A characteristic polynomial for Rydberg atoms with blockade on the complete bipartite graph of 3 + 3 sites

The bonds ⟨ij⟩ are 1–4, 1–5, 1–6, 2–4, 2–5, 2–6, 3–4, 3–5, 3–6. Each atom is 0 or 1 (excited, at energy δ), and bonded atoms are never both excited. Each allowed flip has amplitude −g. Enclose the lowest eigenvalue E₀ for
  (a) g = 1; δ = 1
  (b) g = 2; δ = −3
  (c) g = 1; δ = 2
  (d) g = 1; δ = −4

Bounds are rounded outwards (lower ones down, upper ones up). Percentages come from the rounded numbers as printed.

(a) No off-diagonal element is positive, so by Perron–Frobenius some ground state is nonnegative and has every symmetry. Up to the site permutations (1 4 2 5 3 6) and (1 2), the amplitudes (with their weights) are ψ₁ on 000000 (1), ψ₂ on 100000 (6), ψ₃ on 110000 (6), ψ₄ on 111000 (2). The weight w counts the configurations that share an amplitude. H is symmetric for the squared norm Σ wψ², and ⟨H⟩ = Σ wψ(Hψ)/Σ wψ². On the amplitudes, H acts as
  (Hψ)₁ = −6ψ₂
  (Hψ)₂ = −ψ₁ + ψ₂ − 2ψ₃
  (Hψ)₃ = −2ψ₂ + 2ψ₃ − ψ₄
  (Hψ)₄ = −3ψ₃ + 3ψ₄
The sums of the principal minors, size by size, are 1 + 2 + 3 = 6; −6 − 2 + 3 + 3 = −2; −12 − 18 − 9 = −39; −18. So q(x) = det(x − H) = x⁴ − 6x³ − 2x² + 39x − 18 = (x − 3)(x³ − 3x² − 11x + 6).

Expand about a whole number just below the spectrum: q(−3 + u) = u⁴ − 18u³ + 106u² − 219u + 90. The roots u are real because H is Hermitian, and positive because the signs alternate. With cₖ the coefficient of uᵏ, Σ 1/u = −c₁/c₀ and Σ 1/u² = (c₁² − 2c₀c₂)/c₀², and each sum exceeds the term of the lowest root. Σ 1/u = 73/30 gives E₀ ≥ −2.5891 (Newton's step), and Σ 1/u² = (219² − 2·90·106)/90² gives E₀ ≥ −3 + 90/√28881 ≥ −2.4705. The quotient of the sums is a weighted mean of the roots, so E₀ ≤ −3 + 219·90/28881 ≤ −2.3175. The trial state ψ = (10, 4, 2, 1) has Hψ = (−24, −10, −5, −3) and ⟨H⟩ = (−240 − 240 − 60 − 6)/(100 + 96 + 24 + 2) = −91/37 ≤ −2.4594.

Hence −2.4705 ≤ E₀ ≤ −2.4594, a gap of 0.45% of the trial energy's depth below the best unsymmetrized configuration (at 0). Numerically (uncertified) E₀ ≈ −2.4608, so the lower bound has 87% of the slack.

(b) Now
  (Hψ)₁ = −12ψ₂
  (Hψ)₂ = −2ψ₁ − 3ψ₂ − 4ψ₃
  (Hψ)₃ = −4ψ₂ − 6ψ₃ − 2ψ₄
  (Hψ)₄ = −6ψ₃ − 9ψ₄
The minors add to −3 − 6 − 9 = −18; −24 + 2 + 27 + 42 = 47; 144 + 216 + 18 = 378; −1008. So q(x) = x⁴ + 18x³ + 47x² − 378x − 1008.

Now q(−13 + u) = u⁴ − 34u³ + 359u² − 1262u + 864. Σ 1/u = 631/432 gives E₀ ≥ −12.3154, and Σ 1/u² = (1262² − 2·864·359)/864² gives E₀ ≥ −13 + 864/√972292 ≥ −12.1238. Their quotient gives E₀ ≤ −13 + 1262·864/972292 ≤ −11.8785. The trial state ψ = (3, 3, 5, 10) has Hψ = (−36, −35, −62, −120) and ⟨H⟩ = (−108 − 630 − 1860 − 2400)/(9 + 54 + 150 + 200) = −714/59 ≤ −12.1016.

Hence −12.1238 ≤ E₀ ≤ −12.1016, a gap of 0.72% of the trial energy's depth below the best unsymmetrized configuration (at −9). Numerically E₀ ≈ −12.1074, so the lower bound has 74% of the slack.

(c) Now
  (Hψ)₁ = −6ψ₂
  (Hψ)₂ = −ψ₁ + 2ψ₂ − 2ψ₃
  (Hψ)₃ = −2ψ₂ + 4ψ₃ − ψ₄
  (Hψ)₄ = −3ψ₃ + 6ψ₄
The minors add to 2 + 4 + 6 = 12; −6 + 4 + 12 + 21 = 31; −24 − 36 + 18 = −42; −126. So q(x) = x⁴ − 12x³ + 31x² + 42x − 126.

Now q(−2 + u) = u⁴ − 20u³ + 127u² − 258u + 26. Σ 1/u = 129/13 gives E₀ ≥ −1.8993, and Σ 1/u² = (258² − 2·26·127)/26² gives E₀ ≥ −2 + 26/√59960 ≥ −1.8939. Their quotient gives E₀ ≤ −2 + 258·26/59960 ≤ −1.8881. The trial state ψ = (10, 3, 1, 0) has Hψ = (−18, −6, −2, −3) and ⟨H⟩ = (−180 − 108 − 12)/(100 + 54 + 6) = −15/8 = −1.875.

Hence −1.8939 ≤ E₀ ≤ −1.8881, a gap of 0.31% of the upper bound's depth below the best unsymmetrized configuration (at 0). Numerically E₀ ≈ −1.89376, so the upper bound has 98% of the slack.

(d) Now
  (Hψ)₁ = −6ψ₂
  (Hψ)₂ = −ψ₁ − 4ψ₂ − 2ψ₃
  (Hψ)₃ = −2ψ₂ − 8ψ₃ − ψ₄
  (Hψ)₄ = −3ψ₃ − 12ψ₄
The minors add to −4 − 8 − 12 = −24; −6 + 28 + 48 + 93 = 163; 48 + 72 − 324 = −204; −558. So q(x) = x⁴ + 24x³ + 163x² + 204x − 558.

Now q(−13 + u) = u⁴ − 28u³ + 241u² − 654u + 170. Σ 1/u = 327/85 gives E₀ ≥ −12.7401, and Σ 1/u² = (654² − 2·170·241)/170² gives E₀ ≥ −13 + 170/√345776 ≥ −12.7109. Their quotient gives E₀ ≤ −13 + 654·170/345776 ≤ −12.6784. The trial state ψ = (0, 1, 3, 12) has Hψ = (−6, −10, −38, −153) and ⟨H⟩ = (−60 − 684 − 3672)/(6 + 54 + 288) = −368/29 ≤ −12.6896.

Hence −12.7109 ≤ E₀ ≤ −12.6896, a gap of 3.1% of the trial energy's depth below the best unsymmetrized configuration (at −12). Numerically E₀ ≈ −12.7101, so the upper bound has 96% of the slack.